⁷Li in the p3/2–p1/2 shell model with a surface delta force, spin 5/2

⁷Li is modelled as one proton and two neutrons outside an inert ⁴He core, in the finite basis of the orbits 0p3/2 and 0p1/2 at ε = 0 and 3 MeV. They interact only through the surface delta force −4πA δ(Ω₁₂), with all radial integrals set to 1 and A = 0.8 MeV for pairs of isospin 0 and 1.2 MeV for isospin 1. Bound E, the lowest of the 5 levels with spin I = 5/2.

After allowing for any numerical error, bounds are rounded outwards (lower ones down, upper ones up). Gaps come from the printed numbers.

Diagonal elements of the interaction V, in MeV:
p3/2–p3/2, J = 0…3: −2.40, −0.96, −0.48, −0.96
p3/2–p1/2, J = 1, 2: −1.60, −0.96 (T = 0) and 0, −0.96 (T = 1)
p1/2–p1/2, J = 0, 1: −1.20, −0.80
Between J = 0 pairs in p3/2, p1/2, V ≈ [−2.40, −1.70; −1.70, −1.20].

Average over all determinants of protons (p3/2)¹, neutrons (p3/2)². Pair counts times means of the unrounded V, isospin 0 then 1, are 1.25·(−0.960) + 1.75·(−0.800) for p3/2–p3/2. With Σε = 0, this centroid, taken without regard to spin, is −2.60.

H is the sum over 3 pairs of V + (ε₁ + ε₂)/2, whose lowest eigenvalues, with their (J, T), are at least −3.001 (0, 1), −1.676 (1, 0), −0.961 (3, 0) and −0.820 (2, 1). So E ≥ 3·(−3.001) ≥ −9.01.

Minimizing ⟨H⟩ over two-body density matrices that obey necessary conditions gives a lower bound. Coupled to good angular momentum, the matrix has 15 entries, with ⟨I²⟩ = 35/4 (which fixes the spin only on average) and ⟨T²⟩ ≥ 3/4. D, Q and G require ⟨O†O⟩ ≥ 0 for O = aa, a†a† and a†a, and T1 and T2 require ⟨O†O + OO†⟩ ≥ 0 for a†a†a† and a†a†a, in blocks labelled by the rank and isospin of O. Where a row's optimum clearly violates a block not yet imposed, one is named.
conditions | blocks, largest size | E ≥ | gap | violated eigenvalue | time
D | 6, 3 | −5.44 | 89% | G(1, 0): −0.044 | 20 ms
DQ | 12, 3 | −5.44 | 89% | G(1, 0): −0.044 | 20 ms
DG | 14, 4 | −5.11 | 80% | T2(3/2, 1/2): −0.10 | 30 ms
DQG | 20, 4 | −5.11 | 80% | T2(3/2, 1/2): −0.10 | 30 ms
+T1 | 27, 5 | −5.05 | 79% | T2(3/2, 1/2): −0.090 | 40 ms
+T2 | 36, 17 | −4.68 | 68% | – | 80 ms
From above, diagonalization (7 states, 10 ms) gives −2.22. So −4.68 ≤ E ≤ −2.22 MeV, with the lower bound from the +T2 row, whose own certificate isn't printed. Gaps to that upper bound are shares of 3.60 MeV, the depth of V's lowest eigenvalue.

In the trial state, the DQG certificate's squares make up its gap of 2.89 MeV (D 79%, G 21%). Of its 8 G blocks, this matters most. Listed, from unrounded values, are the lowest eigenvalue at the DQ optimum, the MeV lost if the block is dropped, its squares' value in the trial state, and the main transitions in its leading square.
block | eigenvalue | loss | value | transitions
(1, 0) | −0.04 | 0.20 | 0.60 | 68% p1/2→p3/2, 24% p1/2→p1/2, 7% p3/2→p1/2

The orbits' occupations (uncertified), and the number of pairs in the fullest J = 0 isotriplet:
optimum | p3/2 | p1/2 | pairs
DQ | 2.76 | 0.24 | 1.29
DQG | 2.83 | 0.17 | 1.18
+T1 | 2.75 | 0.25 | 1.16
+T2 | 2.83 | 0.17 | 0.90
diagonalization | 2.97 | 0.03 | 0

The lowest level of each of these spins, with the same H, has these two lower bounds and upper bound:
I | DQG | +T2 | E ≤
1/2 | −6.27 | −6.16 | −3.93
3/2 | −6.06 | −5.80 | −5.35
5/2 | −5.11 | −4.68 | −2.22
7/2 | −2.68 | −2.57 | −2.54
These figures can't order I = 1/2 against I = 3/2. Above the I = 3/2 level, I = 7/2 lies at 2.78 to 3.26 and I = 5/2 lies at 0.67 to 3.58 MeV. A mixture of the I = 3/2 and 7/2 trial states has the same ⟨I²⟩ as I = 5/2 and an energy of at most −4.17, so no further positivity condition could lift that spin's bound above that energy.